5-state Potts model on the pyrochlore lattice, with J₁, J₂ and J₃′

The infinite pyrochlore lattice has sites (0,0,0), (1,1,0), (1,0,1), (0,1,1), repeated with periods (2,2,0), (2,0,2) and (0,2,2), with metric R² = x² + y² + z². Each site has one of 5 colours s, and H = Σ J δ(sᵢ, sⱼ), counting each pair once, with couplings labelled by symmetry class.

class | R² | example | pairs per site
1 | 2 | (0,0,0) to (1,1,0) | 3
2 | 6 | (0,0,0) to (2,−1,1) | 6
3′ | 8 | (0,0,0) to (2,2,0), a site at its midpoint | 3

Bound the ground-state energy per site, E₀, for (J₁, J₂, J₃′) = (5, 1, 2), (5, 2, 1) and (−6, 3, −2).

With spatial averages P = ⟨δ(sᵢ, sⱼ)⟩, the energy per site is E = 3J₁P₁ + 6J₂P₂ + 3J₃′P₃′. An inequality that holds in every state of a small cluster can be averaged over all the cluster's symmetry images. That makes it a linear constraint on these moments in any configuration, periodic or not. Below, a, b, c, … are the values on a cluster's sites, in order, and brackets give the classes of their pairs. Each step adds a constraint that the last optimum violates, and minimizes E again. The steps were picked from a wider search, with the final certificate known.

For (5, 1, 2), E = 15P₁ + 6P₂ + 6P₃′. Term by term, E ≥ 0 at the moments (P₁, P₂, P₃′) = (0, 0, 0).
On the 6-site cluster a (2,1,−1), b (0,0,0), c (1,1,0), d (2,2,0), e (1,0,1), f (0,1,1) [ac, ad, bc, be, bf, cd, ce, cf, ef in class 1; ab, ae, de, df in 2; af, bd in 3′], unit weights give ⟨Σ N²⟩ = 6 + 18P₁ + 8P₂ + 4P₃′ ≥ 4+1+1+1+1, or L₁ = −1 + 9P₁ + 4P₂ + 2P₃′ ≥ 0. Here N is the total weight of the sites of one colour, and 5 integers with a given sum have the least Σ N² when as equal as possible. It was −1 at the last optimum; now linear programming gives E ≥ 3/2 at (0, 1/4, 0).
On the 7-site cluster a (2,1,−1), b (1,2,−1), c (0,0,0), d (1,1,0), e (2,2,0), f (1,0,1), g (0,1,1) [ab, ad, ae, bd, be, cd, cf, cg, de, df, dg, fg in 1; ac, af, bc, bg, ef, eg in 2; ag, bf, ce in 3′], unit weights give ⟨Σ N²⟩ = 7 + 24P₁ + 12P₂ + 6P₃′ ≥ 4+4+1+1+1, or L₂ = −2 + 12P₁ + 6P₂ + 3P₃′ ≥ 0. It was −1/2; now E ≥ 2 at (0, 1/3, 0).
The certificate is E − 2 = L₂ + 3P₁ + 3P₃′, in which no term is negative. From above, a search of periodic cells suggests colour 1 at (0,0,0), (5,0,1), (1,3,2), (2,1,3); colour 2 at (5,1,0), (2,0,2), (0,3,3), (1,0,5); colour 3 at (4,0,0), (1,1,0), (3,0,3), (0,1,5); colour 4 at (0,1,1), (3,1,2), (1,2,3), (0,0,4); otherwise colour 5, with periods (0,4,0), (4,2,2), (−2,2,4) (20-site cell). Per cell 0 of 60, 40 of 120 and 0 of 60 pairs are alike, which matches the optimum, so E₀ = 2.
Relative to the ordering energy (a uniformly random configuration’s energy minus this one’s), 27/5 − 2 = 17/5, the gap went 59%, 15%, 0, and dropping one constraint reopens it to 15% (L₂). For general couplings the multipliers are J₂ on L₂, 3J₁ − 12J₂ on P₁ and 3J₃′ − 3J₂ on P₃′. Varying J₂ alone, the proof holds for 0 ≤ J₂ ≤ 5/4. Below 0 the structure is beaten by colour 1 at (0,0,0), (3,2,1), (1,3,2), (2,1,3); colour 2 at (2,2,0), (1,0,1), (3,1,2), (0,3,3); colour 3 at (1,1,0), (2,3,1), (0,2,2), (3,0,3); otherwise colour 4, with periods (4,0,0), (0,4,0), (0,0,4) (16-site cell), with moments (0, 1/2, 0).

For (5, 2, 1), E = 15P₁ + 12P₂ + 3P₃′. With L₁ and L₂, E ≥ 2 at (0, 0, 2/3).
The certificate is E − 2 = L₂ + 3P₁ + 6P₂. Take colour 1 at (1,0,1), (1,1,4); colour 2 at (1,1,0), (1,2,3); colour 3 at (1,3,2), (1,0,5); colour 4 at (0,1,1), (0,3,3), (0,1,5); otherwise colour 5, with periods (2,2,0), (2,−2,0), (2,0,6) (12-site cell). Per cell 0 of 36, 0 of 72 and 24 of 36 pairs are alike, which matches the optimum, so E₀ = 2.
Relative to the ordering energy, 6 − 2 = 4, dropping one constraint reopens the gap to 13% (L₂). The simpler choice of colour 1 at (0,0,0); colour 2 at (1,1,0); colour 3 at (0,1,1); otherwise colour 4, with periods (2,2,0), (2,0,2), (0,2,2) (4-site cell) has moments (0, 0, 1), so the certificate's nonzero term is L₂ = 1, and it lies 1 above the lower bound.

For (−6, 3, −2), E = −18P₁ + 18P₂ − 6P₃′. With L₁ and L₂, E ≥ −24 at (1, 0, 1).
On (−1,−1,0), (0,0,0), (1,0,1) [ab, bc in 1; ac in 2], weights 1, −1, 1 give ⟨Σ N²⟩ = 3 − 4P₁ + 2P₂ ≥ 1, or L₃ = 1 − 2P₁ + P₂ ≥ 0. It was −1; now E ≥ −15 at (1/2, 0, 1).
On (0,0,0), (2,2,0), (1,0,1) [ac in 1; bc in 2; ab in 3′], weights −1, 1, 1 give ⟨Σ N²⟩ = 3 − 2P₁ + 2P₂ − 2P₃′ ≥ 1, or L₄ = 1 − P₁ + P₂ − P₃′ ≥ 0. It was −1/2; now E ≥ −12 at (1/2, 0, 1/2).
On a (2,1,−1), b (0,0,0), c (1,1,0), d (2,2,0), e (1,0,1), with [ab] for δ(a, b), add these lines, whose means follow the arrows:
  −([bc] + [cd]) − 2([ac] + [ce]) → −6P₁
  2([ab] + [ae] + [de]) → 6P₂
  −[bd] → −P₃′
Over 5⁵ states the least sum is −3, so L₅ = 3 − 6P₁ + 6P₂ − P₃′ ≥ 0. It was −1/2; now E ≥ −54/5 at (3/5, 1/5, 3/5).
On the tetrahedron a (0,0,0), b (2,2,0), c (0,1,1), d (2,0,2) [ac in 1; bc, cd in 2; bd in a further class 3, with R² = 8; ab, ad in 3′], weights −1, 1, 1, 1 give ⟨Σ N²⟩ = 4 − 2P₁ + 4P₂ − 4P₃′ + 2P₃ ≥ 1+1, or 1 − P₁ + 2P₂ − 2P₃′ + P₃ ≥ 0. On a (1,2,−1), b (0,0,0), c (1,1,0), d (3,2,1), e (2,0,2) [ac, bc in 1; ab, cd, ce, de in 2; ad, be in 3′; ae, bd in a further class 5, with R² = 14], weights −1, −1, 1, 1, 1 give ⟨Σ N²⟩ = 5 − 4P₁ + 8P₂ − 4P₃′ − 4P₅ ≥ 1, or 1 − P₁ + 2P₂ − P₃′ − P₅ ≥ 0. On a (0,0,0), b (1,1,0), c (2,2,0), d (2,−1,1), e (1,0,1), f (3,2,1) [ab, ae, bc, be, cf, de in 1; ad, bd, bf, ce in 2; ef in 3; ac in 3′; cd, df in a further class 4, with R² = 10; af in 5], weights 1, 1, −1, 1, −1, 1 give ⟨Σ N²⟩ = 6 − 8P₁ + 8P₂ − 2P₃′ − 2P₃ + 2P₅ ≥ 1+1, or 2 − 4P₁ + 4P₂ − P₃′ − P₃ + P₅ ≥ 0. Adding these three cancels P₃ and P₅ and leaves 4 − 6P₁ + 8P₂ − 4P₃′ ≥ 0, or L₆ = 2 − 3P₁ + 4P₂ − 2P₃′ ≥ 0. It was −1/5; now E ≥ −72/7 at (4/7, 1/7, 3/7).
The certificate is E + 72/7 = (18/7)L₃ + (6/7)L₅ + (18/7)L₆. Take colour 1 at (2,0,−2), (3,1,−2), (3,0,−1), (2,1,−1), (0,0,0), (1,1,0), (3,−2,1), (1,0,1), (0,1,1), (−2,3,1), (−3,3,2), (−2,4,2), (0,3,3), (−1,4,3), (−1,3,4), (0,4,4); colour 2 at (0,0,−4), (0,2,−2), (1,3,−2), (1,2,−1), (0,3,−1), (2,2,0), (3,3,0), (5,0,1), (3,2,1), (2,3,1), (0,5,1), (−1,5,2), (4,−1,3), (3,0,3), (3,−1,4), (4,0,4); colour 3 at (−1,4,−1), (−3,1,0), (−2,2,0), (−1,3,0), (0,4,0), (1,5,0), (−1,2,1), (1,4,1), (−1,1,2), (0,2,2), (1,3,2), (2,4,2), (3,5,2), (1,2,3), (3,4,3), (−1,−1,4), (1,1,4), (2,2,4), (3,3,4), (4,4,4), (3,2,5); colour 4 at (4,3,−1), (3,4,−1), (0,−4,0), (−4,0,0), (4,4,0), (1,−4,1), (0,−3,1), (−1,−2,1), (−2,−1,1), (−3,0,1), (−4,1,1), (0,−2,2), (−2,0,2), (−4,2,2), (2,−3,3), (1,−2,3), (0,−1,3), (−1,0,3), (−2,1,3), (−3,2,3), (2,−2,4), (0,0,4), (−2,2,4), (2,−1,5), (1,0,5), (0,1,5), (−1,2,5); otherwise colour 5, with periods (6,6,0), (6,0,6), (0,6,6) (108-site cell). Per cell 190 of 324, 140 of 648 and 156 of 324 pairs are alike, and the moments are (95/162, 35/162, 13/27), so −72/7 ≤ E₀ ≤ −86/9. The gap, (18/7)·(7/162) + (6/7)·(8/27) + (18/7)·(23/162) = 46/63, comes from L₃ = 7/162, L₅ = 8/27 and L₆ = 23/162. The search did not close it.
Relative to the ordering energy, −6/5 + 86/9 = 376/45, the gap went 173%, 65%, 29%, 15%, 8.7%, and dropping one constraint widens it to 15% (L₃), 11% (L₅) or 15% (L₆). The simpler choice of colour 1 at (0,0,0), (1,1,0), (3,3,0), (1,0,1); colour 2 at (2,2,0), (0,4,0), (3,2,1), (2,3,1), (1,4,1), (0,5,1); otherwise colour 3, with periods (2,0,2), (2,4,−2), (−2,4,2) (16-site cell) has moments (5/8, 7/24, 7/12), so the certificate's nonzero terms are L₃ = 1/24, L₅ = 5/12 and L₆ = 1/8, and it lies (18/7)·(1/24) + (6/7)·(5/12) + (18/7)·(1/8) = 11/14 above the lower bound.

The searches whose results were kept took 2 s.